A moment bootstrap for the t–J model on the two-leg ladder at n = 1/2

Spin-½ electrons move on an infinite one-dimensional lattice with sites A and B in each cell, and the operators c are projected so that no site is doubly occupied. Each cell's bonds, with the far end's cell offset in brackets, are of two types:
  α (legs): A–A(1), B–B(1)
  β (rungs): A–B
Each site has three bonds.

  H = Σ_bonds [−t T_ij + J(S_i·S_j − (1/4) n_i n_j)],

with T_ij = Σ_σ (c†_iσ c_jσ + h.c.), n_i = n_i↑ + n_i↓ and S_i the spin at i. Here t = 1 and J = 2. There are n = 1/2 electrons per site, or 1 per cell, and e is the ground-state energy per site. Which families of operators raise the lower bound on e most?

Bounds on e are rounded outwards (lower ones down, upper ones up), and a tiny safety margin can shift even round values. Gaps and percentages come from the rounded bounds.

For any operators O_a, the matrix ⟨O_a† O_b⟩ is positive semidefinite. The expectation values (moments) of a ground state averaged over the symmetries of H obey this. So the least energy of all symmetric moments that do, and that have the given density, is a lower bound, which a sum of squares certifies. Sites are named by position, so B1 is site B of cell 1. The equation of motion
  [c↑(A1), H] = −[c↑(A0) + c↑(B1) + c↑(A2)] − 0.5 [n(A0) + n(B1) + n(A2)] c↑(A1) + ([S(A0) + S(B1) + S(A2)]·σ c(A1))↑ + 0.5 n(A1) [c↑(A0) + c↑(B1) + c↑(A2)] − (S(A1)·σ [c(A0) + c(B1) + c(A2)])↑
suggests which O to try, with σ the Pauli matrices.

Positive density matrices on single bonds, kept throughout, give e ≥ −1.5001. At that optimum the amplitudes g = ⟨c†_i↑ c_j↑⟩ around a site have Σg² = 2 × 0.029² + 0.034² ≈ 0.003, within Pauli's limit ⟨n↑⟩(1 − ⟨n↑⟩) = 0.250 × 0.750 ≈ 0.188. Operators are taken from windows: those of radius 0 to 5, counted in bonds, around the sites A0 A1 hold 2, 6, 10, 14, 18 and 22 sites. Taking as O every c_i and c†_i in the largest window gains nothing at this precision. That optimum has Σg² = 2 × 0.015² + 0.021² ≈ 0.001. The site is empty, spin up or spin down with probabilities 0.500, 0.250 and 0.250, and Cauchy–Schwarz limits Σg² to 0.500 × 0.250 ≈ 0.125.

Upper bounds come from trial states. Uncorrelated sites, filled at random, have energy −0.1875. A Fermi sea with one fixed spin direction on each site in a quadrupled cell (a net spin of 0.12 per site, densities that differ by up to 0.84 on equivalent sites) gives e ≤ −0.7697. Matrix-product states of bond dimension 16, 40 and 100 give e ≤ −1.1592, −1.1728 and −1.1751. A gap is the distance from a lower bound to −1.1751, relative to the energy −0.1875 + 1.1751 = 0.9876 gained over the uncorrelated sites.

Each round now tries every remaining family and keeps the best. One-site operators fill the window of radius 4, and the others that of radius 3, which has 18 bonds. Here a pair i, j is a bond; a triple i, j, k is any three connected sites; l is two bonds from i; ñ_i = n_i − 2/3. Adjoints and all spin components are included. The 5-site ρ is the density matrix of the sites A0 B0 A1 B1 A2. A ground state also has ⟨[H, O]⟩ = 0, which is tried for number-conserving O of low degree whose equation needs no new moments. Each entry is the rise of the rounded lower bound, in percent of the distance 0.3250 from −1.5001 to the upper bound, and 0 stands for anything under 0.05.
family | new moments at first | round 1 | round 2 | round 3 | round 4
{n_i, S_i, c†_i c_j} | 160 | 0 | 2.3 | 0 | 0
c_i c_j | 46 | 0 | 0 | 0 | 0
ñ_i c_j | 112 | 0 | 0.9 | 1.1 | 0.9
S_i c_j | 175 | 61.8 | 6.3 | kept | kept
S_i S_j | 64 | 0 | 0 | 0 | 0
c_i c_j c_k | 329 | 0 | 0.2 | 0 | 0
c†_i c_l | 124 | 0 | 0 | 0 | 0
c_i c_l | 70 | 0 | 0 | 0 | 0
S_i c_l | 258 | 0 | 2.6 | 2.2 | kept
S_i S_l | 94 | 0 | 0 | 0 | 0
5-site ρ | 467 | 77.6 | kept | kept | kept
⟨[H, O]⟩ = 0 | 0 | no equations | 0.2 | 0.1 | 0.1
Once 5-site ρ is in, the gain from S_i c_l grows from 0% to 2.6%. Once 5-site ρ is in, the gain from {n_i, S_i, c†_i c_j} grows from 0% to 2.3%. Most of what S_i c_j offered in round 1 is also supplied by 5-site ρ. Most of what {n_i, S_i, c†_i c_j} offered in round 2 is also supplied by S_i c_j.

In the ladder each row adds to those above it. The last columns are some uncertified means at one optimum. Sums and limits use their unrounded values.
added | moments | largest matrix | seconds for this solve alone | lower bound | gap | T_ij on α | S_i·S_j on α | n_i n_j on α | T_ij on β | S_i·S_j on β | Σg² | its Cauchy–Schwarz limit
bonds only | 7 | 2 | <0.1 | −1.5001 | 33% | 0.116 | −0.331 | 0.442 | 0.135 | −0.324 | 0.003 | 0.125
c_i | 27 | 22 | <0.1 | −1.5001 | 33% | 0.062 | −0.352 | 0.469 | 0.083 | −0.344 | 0.001 | 0.125
5-site ρ | 494 | 30 | 0.5 | −1.2480 | 7.4% | 0.504 | −0.110 | 0.198 | 0.517 | −0.114 | 0.048 | 0.125
S_i c_j | 634 | 58 | 0.9 | −1.2274 | 5.3% | 0.490 | −0.095 | 0.212 | 0.523 | −0.127 | 0.047 | 0.125
S_i c_l | 1053 | 102 | 2 | −1.2201 | 4.6% | 0.471 | −0.098 | 0.224 | 0.528 | −0.123 | 0.045 | 0.125
ñ_i c_j | 1318 | 138 | 5 | −1.2172 | 4.3% | 0.470 | −0.095 | 0.221 | 0.539 | −0.123 | 0.046 | 0.125
A spin with three neighbours has Σ_j S_i·S_j ≥ −1.25. In the row 'c_i', a site holds a spin with probability 0.500, which allows −0.625, yet the sum is −1.048. The later rows respect this to 0.01.

From the bound −1.2172 after round 4, leaving out c_i costs 0.0263; 5-site ρ costs 0.0219; S_i c_j costs 0.0190; S_i c_l costs 0.0065; ñ_i c_j costs 0.0029.

The gap 0.0421 of the best bound splits among the terms of H by the difference of their uncertified means:
term | coefficient per site | mean in the bound | in the best trial state | part of the gap
T_ij on α bonds | −1 | 0.47044 | 0.46429 | 0.006
S_i·S_j on α bonds | 2 | −0.09533 | −0.07476 | 0.041
n_i n_j on α bonds | −0.5 | 0.22093 | 0.21275 | 0.004
T_ij on β bonds | −0.5 | 0.53875 | 0.51111 | 0.014
S_i·S_j on β bonds | 1 | −0.12261 | −0.14207 | −0.019
n_i n_j on β bonds | −0.25 | 0.21421 | 0.22919 | −0.004

Result: −1.2172 ≤ e ≤ −1.1751, a gap of 4.3%. The best mean-field energy found, −0.7697, is too high by 0.4054 to 0.4475.